One electron on the bare nuclei of C₂H₆O₂ (SMILES COCO)

The 10 nuclei of C₂H₆O₂ are fixed by this idealized Z-matrix, in bohr and degrees:
C1
O2 C1 2.7
C3 O2 2.7 C1 112
O4 C3 2.65 O2 110 C1 −70
H5 C1 2.05 O2 111 C3 60
H6 C1 2.05 O2 111 C3 −60
H7 C1 2.05 O2 108 C3 180
H8 C3 2.05 O2 109 C1 170
H9 C3 2.05 O2 111 C1 50
H10 O4 1.85 C3 105 O2 −70
One nonrelativistic electron in ℝ³ has H = −½Δ − Σ Zᵢ/rᵢ in atomic units. We enclose the deepest levels of this ion, C₂H₆O₂³³⁺.

Bounds are rounded outwards (lower ones down, upper ones up). Percentages come from the printed numbers.

Near a nucleus Z, the other 9 attract by Φ + U₁ + U₂ + …, where the multipole Uₗ has the angular mean square (Mₗrˡ)²/(2l+1), so M₁ is the field. Its 1s level should be near e = −Z²/2 − Φ. Distances are shown rounded, but all sums use them unrounded.
C1: Φ = 8/2.7 + 6/4.48 + 8/5.43 + 3×1/2.05 + 1/6.23 + 1/4.85 + 1/6.26 ≈ 7.765, so e ≈ −25.765. The fields, 1.1 from O2, 0.30 from C3, 0.27 from O4, 0.24 from H5 and 5 more, combine to M₁ = 1.39; M₂ = 0.351 and M₃ = 0.247.
O2: Φ = 2×6/2.7 + 8/4.38 + 3×1/3.93 + 1/3.86 + 1/3.89 + 1/4.79 ≈ 7.758, so e ≈ −39.758. The fields, 0.82 from C1, 0.82 from C3, 0.42 from O4, 0.067 from H7 and 5 more, combine to M₁ = 1.38; M₂ = 0.411 and M₃ = 0.202.
C3: Φ = 6/4.48 + 8/2.7 + 8/2.65 + 2×1/4.99 + 1/6.22 + 2×1/2.05 + 1/3.60 ≈ 9.137, so e ≈ −27.137. The fields, 1.1 from O4, 1.1 from O2, 0.30 from C1, 0.24 from H8 and 5 more, combine to M₁ = 1.32; M₂ = 0.362 and M₃ = 0.331.
O4: Φ = 6/5.43 + 8/4.38 + 6/2.65 + 1/4.87 + 1/6.27 + 1/7.22 + 1/3.85 + 1/3.83 + 1/1.85 ≈ 6.758, so e ≈ −38.758. The fields, 0.85 from C3, 0.42 from O2, 0.29 from H10, 0.20 from C1 and 5 more, combine to M₁ = 1.48; M₂ = 0.353 and M₃ = 0.176.

Cutting space into disjoint balls and their exterior, with Neumann conditions, lowers every level. For a nucleus alone in a ball of radius d, the slopes of hydrogen's regular s and p solutions at Zd give floors, in units of Z²: O (d = 0.7) has its first two levels above −0.503×64 and −0.181×64; C (d = 0.9) has its first two levels above −0.504×36 and −0.183×36; H (d = 0.6) has no level under −2.557. In O2's ball the others attract by at most Σ Z/(distance − 0.7) ≈ 2×6/2 + 8/3.68 + 3×1/3.23 + 1/3.16 + 1/3.19 + 1/4.09, which rounds up to 10.0. The exterior's potential is harmonic, so it is lowest on some ball's surface. For each ball, here are that attraction, the floors under its first two levels, and the floor under the potential on its surface.
ball | others | first | second | surface
C1 | 11.2 | −29.4 | −17.8 | −17.9
O2 | 10.0 | −42.2 | −21.6 | −21.5
C3 | 13.5 | −31.7 | −20.1 | −20.2
O4 | 8.6 | −40.8 | −20.2 | −20.1
H10 (the worst H) | 12.4 | −15.0 | – | −14.1
So at most 4 levels lie under ρ = −21.6, set by O2's second level, and the ground energy is at least −42.2, against −578 for the united atom.

With that count, Temple's lower bound lies about σ²/(−21.6 − e) under the energy of a trial function with variance σ². A plain 1s has σ² ≈ M₁²/Z² + 9M₂²/2Z⁴ + 45M₃²/Z⁶. The factor 1 + Σ Uₗ(1/(lZ²) + r/((l+1)Z)), over l ≤ L, cancels those multipoles and gains about 9M₁²/4Z⁴ + 15M₂²/2Z⁶ + 525M₃²/8Z⁸.
C1: σ² ≈ 1.39²/36 + 0.351²/288 + 0.247²/1037 ≈ 0.054, and with every remainder bounded it is at most 0.055, costing 0.055/4.17 = 0.013. Polarizing gains 0.0034 + 2.0×10⁻⁵ + 2.4×10⁻⁶, and leaves σ² ≤ 0.00092, 0.00022, 0.00013 for L = 1, 2, 3.
O2: σ² ≈ 1.38²/64 + 0.411²/910 + 0.202²/5825 ≈ 0.030, and with every remainder bounded it is at most 0.030, costing 0.030/18.2 = 0.0016. Polarizing gains 0.0010 + 4.8×10⁻⁶ + 1.6×10⁻⁷, and leaves σ² ≤ 0.00021, 1.7×10⁻⁵, 8.3×10⁻⁶ for L = 1, 2, 3.
C3: σ² ≈ 1.32²/36 + 0.362²/288 + 0.331²/1037 ≈ 0.049, and with every remainder bounded it is at most 0.050, costing 0.050/5.54 = 0.0090. Polarizing gains 0.0030 + 2.1×10⁻⁵ + 4.3×10⁻⁶, and leaves σ² ≤ 0.00074, 0.00024, 0.00011 for L = 1, 2, 3.
O4: σ² ≈ 1.48²/64 + 0.353²/910 + 0.176²/5825 ≈ 0.034, and with every remainder bounded it is at most 0.035, costing 0.035/17.2 = 0.0020. Polarizing gains 0.0012 + 3.6×10⁻⁶ + 1.2×10⁻⁷, and leaves σ² ≤ 0.00020, 1.9×10⁻⁵, 1.3×10⁻⁵ for L = 1, 2, 3.

Lehmann's method treats the 4 functions together: if (H−λ)(H−ρ) is negative on the span of m of them, m levels lie between λ and ρ. Terms between sites are bounded by Cauchy–Schwarz. This and Ritz's upper bounds take 0.5 s of interval arithmetic. The table has each level's enclosure without polarization, its widths before rounding as L grows, and the best enclosure.
level | near | L=0 | widths at L=1, 2, 3 | best | width/Φ
1 | O2 | [−39.7596, −39.7579] | 1×10⁻⁵, 9×10⁻⁷, 4×10⁻⁷ | [−39.7589645, −39.7589640] | 6×10⁻⁶%
2 | O4 | [−38.7603, −38.7582] | 1×10⁻⁵, 1×10⁻⁶, 6×10⁻⁷ | [−38.7594822, −38.7594815] | 1×10⁻⁵%
3 | C3 | [−27.1458, −27.1366] | 0.0001, 4×10⁻⁵, 2×10⁻⁵ | [−27.13980, −27.13977] | 0.0003%
4 | C1 | [−25.779, −25.765] | 0.0002, 5×10⁻⁵, 3×10⁻⁵ | [−25.76874, −25.76870] | 0.0005%

The O levels spread over at least 0.999, from O2 up to O4. The C levels spread over at least 1.37, from C3 up to C1. To more digits C1's e is in [−25.7652895, −25.7652894], so level 4 lies between 0.00341 and 0.00346 below it. The balls' −42.2 was 6.1% too low.